The saturation field of the spin-½ Heisenberg cross-coupled ladder

Each cell n ∈ ℤ has spins aₙ and bₙ of length ½ (ħ = 1), and

H = H₀ − h Sᶻ_total, with H₀ = Σₙ [aₙ·aₙ₊₁ + bₙ·bₙ₊₁ + aₙ·bₙ + 2 (aₙ·bₙ₊₁ + bₙ·aₙ₊₁)].

Bracket h_sat, the least h at which the polarized state is a ground state.

Upper bounds are rounded up, after adding a tiny safety margin.

The polarized state has ⟨H₀⟩ = 3 × 1/4 + 2 × 2 × 1/4 = 1.75 per cell. A magnon (one spin lowered by a step) of momentum k costs an eigenvalue of h + T, where the Hermitian matrix T has

T_aa = −3.5 + cos k, T_bb = −3.5 + cos k, T_ab = 0.5 + 2 cos k.

With u = cos k, det(h + T) = (h − u − 4)(h + 3u − 3). This is h(h − 5) at k = 0 and (h − 6)(h − 3) at k = π. Over all k, the largest root in h occurs at k = π. Below it a magnon lowers the energy, so h_sat ≥ h₁ = 6, where det(h + T) = −3(u − 2)(u + 1).

For each spin let ν = ½ − Sᶻ and β = S⁺. Then, summing the quadratic form over sites, H = const + β†(h + T)β + V, with

V = Σₙ [ν(aₙ)ν(aₙ₊₁) + ν(bₙ)ν(bₙ₊₁) + ν(aₙ)ν(bₙ) + 2 [ν(aₙ)ν(bₙ₊₁) + ν(bₙ)ν(aₙ₊₁)]].

Every part is nonnegative at h₁, so h_sat = h₁ exactly.

For comparison, H is the sum of the translates of

K = a₁·a₂ + b₁·b₂ + (1/2) (a₁·b₁ + a₂·b₂) + 2 (a₁·b₂ + b₁·a₂) − h[(1/2) (aᶻ₁ + aᶻ₂ + bᶻ₁ + bᶻ₂)],

whose polarized state lies below all its states with 1, 2, 3 and 4 magnons beyond h ≈ 6.00000, 4.823, 2.000 and 0.000, so h_sat ≤ 6.00001.

With coupling g on aₙ·bₙ₊₁ + bₙ·aₙ₊₁, the cluster a₁…b₃ confirms each h₁ as h_sat to 0.00001:

g | h₁ | reached at
−2 | 3 | k = π
0.5 | 3 | k = π
1 | 4 | k = π
3 | 8 | k = π
4 | 10 | k = π
6 | 14 | k = π